The one-dimensional soft-Coulomb model of [H–He–H–H]⁺

Four electrons on a continuous line repel by w(r) = 1/√(r² + 0.25), in atomic units. Fixed nuclei of charges 1, 2, 1 and 1 at x = −2.75, −1.25, 0.75 and 2.75 attract each with v(x) = −1/√((x + 2.75)² + 0.25) − 2/√((x + 1.25)² + 0.25) − 1/√((x − 0.75)² + 0.25) − 1/√((x − 2.75)² + 0.25). E is the lowest singlet. Nuclear repulsion is not included.

Bounds, including those on v and orbital energies, are rounded outwards (lower ones down, upper ones up). Gaps come from the printed numbers.

Cutting the line at ±9 with Neumann conditions can only lower E, and v ≥ −0.605 outside. With one, two, three or four electrons out there, their repulsion dropped and the rest bounded as below, the energy is at least −9.245 − 0.605 = −9.850, −7.166 − 2 × 0.605 = −8.376, −4.178 − 3 × 0.605 = −5.993 or −4 × 0.605 = −2.420. So a lower bound for |x| < 9 holds on the whole line, up to −9.850.

At the nuclei, v(−2.75) = −2 − 2/√2.5 − 1/√12.5 − 1/√30.5 = −3.729, v(−1.25) = −1/√2.5 − 4 − 1/√4.25 − 1/√16.25 = −5.366, v(0.75) = −1/√12.5 − 2/√4.25 − 2 − 1/√4.25 = −3.738 and v(2.75) = −1/√30.5 − 2/√16.25 − 1/√4.25 − 2 = −3.162. Inside the cuts, orbitals 1 to 4 have energies of at least −4.178, −3.102, −2.680, −2.256. Dropping w gives E ≥ −2 × 4.178 − 2 × 3.102 = −14.560.

A preliminary trial state gives E ≤ −10.54. Bazley's inequality w ≥ P[P(w + c)⁻¹P]⁻¹P − c holds for any projection P and shift c > 0. If P keeps the orbital products with energy under the cutoff −10.54 + 6c, all others stay at or above −10.54, and a finite matrix gives the bound. Projected singly, the pairs in the orbitals (1,1,2,2), even or odd under exchange, would trade means for harmonic means:
pair | number | ⟨w⟩ | 1/⟨1/(w + 0.05)⟩ − 0.05
(1,1) even | 1 | 1.303 | 1.093
(1,2) odd | 3 | 0.727 − 0.133 ≈ 0.594 | 0.500
(1,2) even | 1 | 0.727 + 0.133 ≈ 0.860 | 0.629
(2,2) even | 1 | 0.876 | 0.563
First order is about −14.560 + 1.303 + 3 × 0.594 + 0.860 + 0.876 ≈ −9.739. The cutoff −10.24 keeps 95 singlets and gives −10.635. The best trial state's main configurations in the first eight orbitals have these uncertified weights.
orbitals | energy | in that matrix's lowest state | in the best trial state
(1,1,2,4) | −2 × 4.178 − 3.102 − 2.256 = −13.714 | 0.3586 | 0.3555
(1,1,2,2) | −2 × 4.178 − 2 × 3.102 = −14.560 | 0.3501 | 0.3303
(1,1,2,3) | −2 × 4.178 − 3.102 − 2.680 = −14.138 | 0.1732 | 0.1726
(1,2,2,3) | −4.178 − 2 × 3.102 − 2.680 = −13.062 | 0.0337 | 0.0367
(1,2,3,3) | −4.178 − 3.102 − 2 × 2.680 = −12.640 | 0.0186 | 0.0223
(1,2,3,4) | −4.178 − 3.102 − 2.680 − 2.256 = −12.216 | 0.0141 | 0.0185
(1,2,4,4) | −4.178 − 3.102 − 2 × 2.256 = −11.792 | 0.0069 | 0.0091
all others | – | 0.0448 | 0.0550

Rayleigh–Ritz with walls at ±9 gives upper bounds, and gaps are relative to w's effect, 4.00.
c | cutoff | Neumann states | lower | upper | gap | time
0.05 | −10.24 | 95 | −10.635 | −10.548 | 2.2% | 0.097 s
0.3 | −8.74 | 272 | −10.595 | −10.555 | 1.0% | 0.17 s
0.7 | −6.34 | 1033 | −10.575 | −10.560 | 0.38% | 0.63 s
So −10.575 ≤ E ≤ −10.560. Removing electrons in turn (the least spin is lowest, by Lieb–Mattis) leaves [H–He–H–H]²⁺ in [−9.2417, −9.2361], costing 1.3183 to 1.3389, then [H–He–H–H]³⁺ in [−7.16512, −7.16504], costing 2.07098 to 2.07666, then [H–He–H–H]⁴⁺ in [−4.17756, −4.17755], costing 2.98748 to 2.98757.

Moving the four nuclei gives:
spacings | nuclear repulsion | that plus E
0.5, 1, 1 | 7.5065 | [−6.379, −6.350]
1, 1.5, 1.5 | 4.9841 | [−6.994, −6.973]
1.5, 2, 2 | 3.6802 | [−6.895, −6.879]
2, 2.5, 2.5 | 2.9082 | [−6.729, −6.695]
3, 3.5, 3.5 | 2.0444 | [−6.520, −6.478]
So along this path the total has a local minimum between (0.5, 1, 1) and (1.5, 2, 2).